How a Zeeman field on C1 polarizes the rest of divinylborane

Divinylborane, C₄H₇B, is the planar all-trans zigzag CH₂–CH–BH–CH–CH₂, numbered 1 to 5 in that order. Its chain bonds lie in the yz plane at ±30° to +y, with the even atoms towards +z, and all its angles are 120°. Its bonds, and their symmetric copies, are C1–C2 = 1.35, C2–B3 = 1.55, C–H = 1.09 and B–H = 1.19 Å. Ĥ is the Coulomb Hamiltonian of 4 π electrons (32 more are frozen) in 5 orbitals: π₁² π₂² of Hartree–Fock (RHF) in cc-pVDZ, and the 3 virtual π combinations closest to the STO-3G space. Its rounded integrals define a finite-basis problem, not the continuum one. Energies are in Eh, with totals counted from E(RHF) = −180.202 Eh. The Fock levels are π₁ −0.396 (25% each on C2 and C4), π₂ −0.359, π₃ 0.155 (48% on B3), π₄ 0.296 (26% each on C2 and C4) and π₅ 0.423 (41% on B3). Percentages are uncertified weights of orbitals on atoms and, below, of vectors in excitations i → a of the RHF determinant (only the largest are listed).

ψ is the lowest of 28 ¹A₁ states (in C₂v), with energy E₀. Let O_b be the π spin S_z on atom b, in Löwdin-orthogonalized projections of the valence STO-3G functions. Adding −εO_a to Ĥ, where a is C1, changes ⟨O_b⟩ by εR_b to first order. Bound R_b, first when b is C5. Bounds are rounded outwards. Widths are taken from the printed bounds; other table entries, intermediate steps and diagnostics use unrounded values.

As an exception, the self-response's ratio to the uncoupled one comes from the printed numbers. Its range is rounded outwards.

R_b = 2⟨f|K⁻¹|g⟩, where K = Ĥ − E₀, and f and g are O_aψ and O_bψ, both triplets. An untimed diagonalization, then verified, supplies ψ and the gap in K ⪰ Δ for each symmetry in which f has a part:
symmetry | states | lowest state | Δ | f consists of | ‖f‖ | ‖g‖ | ⟨f, g⟩
³A₁ | 21 | 55% π₁ → π₃ | 0.203 | 49% π₂ → π₄ and 35% π₁ → π₃ | 0.2874 | 0.2874 | 0.0826
³B₂ | 24 | 66% π₂ → π₃ | 0.192 | 43% π₂ → π₃ and 38% π₁ → π₄ | 0.2932 | 0.2932 | −0.0859

For any x and y, with residuals r = f − Kx and s = g − Ky, J = ⟨f, y⟩ + ⟨x, s⟩ is off by ⟨r|K⁻¹|s⟩. As ‖2K⁻¹ − 1/Δ‖ ≤ 1/Δ, R_b lies in 2J + (⟨r, s⟩ ± ‖r‖‖s‖)/Δ, summed over symmetries (Barnsley–Robinson). With x = y = 0 this is (0.08259 ± 0.2874×0.2874)/0.203 + (−0.08594 ± 0.2932×0.2932)/0.192 ≈ [−0.90, 0.82]. Taking x = f/ω, with f's mean excitation energy ω = 0.215 and 0.207, and y likewise, gives −0.0613 + (0.004126 ± 0.06424×0.06424)/0.203 + (−0.006049 ± 0.07778×0.07778)/0.192 ≈ [−0.13, −0.02]. Later rows make J stationary in larger spaces: the span of O_cψ over all atoms c, or excitations of the determinant. Widths are relative to the uncertified R_b = −0.0721.
x and y | dimension | ms | 2J | centre shift | ± | R_b | relative width | R_a
x = y = 0 | 0 | 2 | 0 | −0.041 | 0.854 | [−0.90, 0.82] | 2390% | [0.00, 1.71]
x ∝ f, y ∝ g | 2 | 2 | −0.061 | −0.011 | 0.052 | [−0.13, −0.02] | 153% | [1.60, 1.71]
span of all O_cψ | 4 | 3 | −0.073 | 0.0009 | 0.0095 | [−0.082, −0.062] | 28% | [1.644, 1.664]
singles | 6 | 2 | −0.061 | −0.041 | 0.499 | [−0.61, 0.40] | 1400% | [1.41, 2.42]
up to doubles | 24 | 2 | −0.059 | −0.042 | 0.491 | [−0.60, 0.40] | 1390% | [1.42, 2.41]
up to triples | 42 | 2 | −0.072055 | −0.000084 | 0.000428 | [−0.07257, −0.07171] | 1.2% | [1.65005, 1.65092]

The 4 vectors made from the correlated ψ give an interval 50 times narrower than the 24 excitations of the determinant.

For all atoms, beside the uncertified sum over uncoupled RHF orbitals:
b | bonds from C1 | ⟨f, g⟩ | uncoupled | x ∝ f, y ∝ g | span of all O_cψ | up to triples | first of all the trial spaces to fix the sign
C1 | 0 | 0.1685 | 0.401 | [1.60, 1.71] | [1.644, 1.664] | [1.65005, 1.65092] | x ∝ f, y ∝ g
C2 | 1 | −0.1519 | −0.331 | [−1.49, −1.32] | [−1.420, −1.405] | [−1.4116, −1.4096] | x ∝ f, y ∝ g
B3 | 2 | −0.0141 | −0.056 | [−0.216, −0.172] | [−0.209, −0.192] | [−0.19886, −0.19786] | x ∝ f, y ∝ g
C4 | 3 | 0.0008 | −0.001 | [−0.06, 0.12] | [0.023, 0.039] | [0.0296, 0.0316] | span of all O_cψ
C5 | 4 | −0.0034 | −0.012 | [−0.13, −0.02] | [−0.082, −0.062] | [−0.07257, −0.07171] | x ∝ f, y ∝ g

Alternation of the sign with the number of bonds provably fails at B3, C4 and C5. The uncoupled estimate has the wrong sign at C4. By the best bounds on R_a, the self-response is 4.11 to 4.12 times the uncoupled one.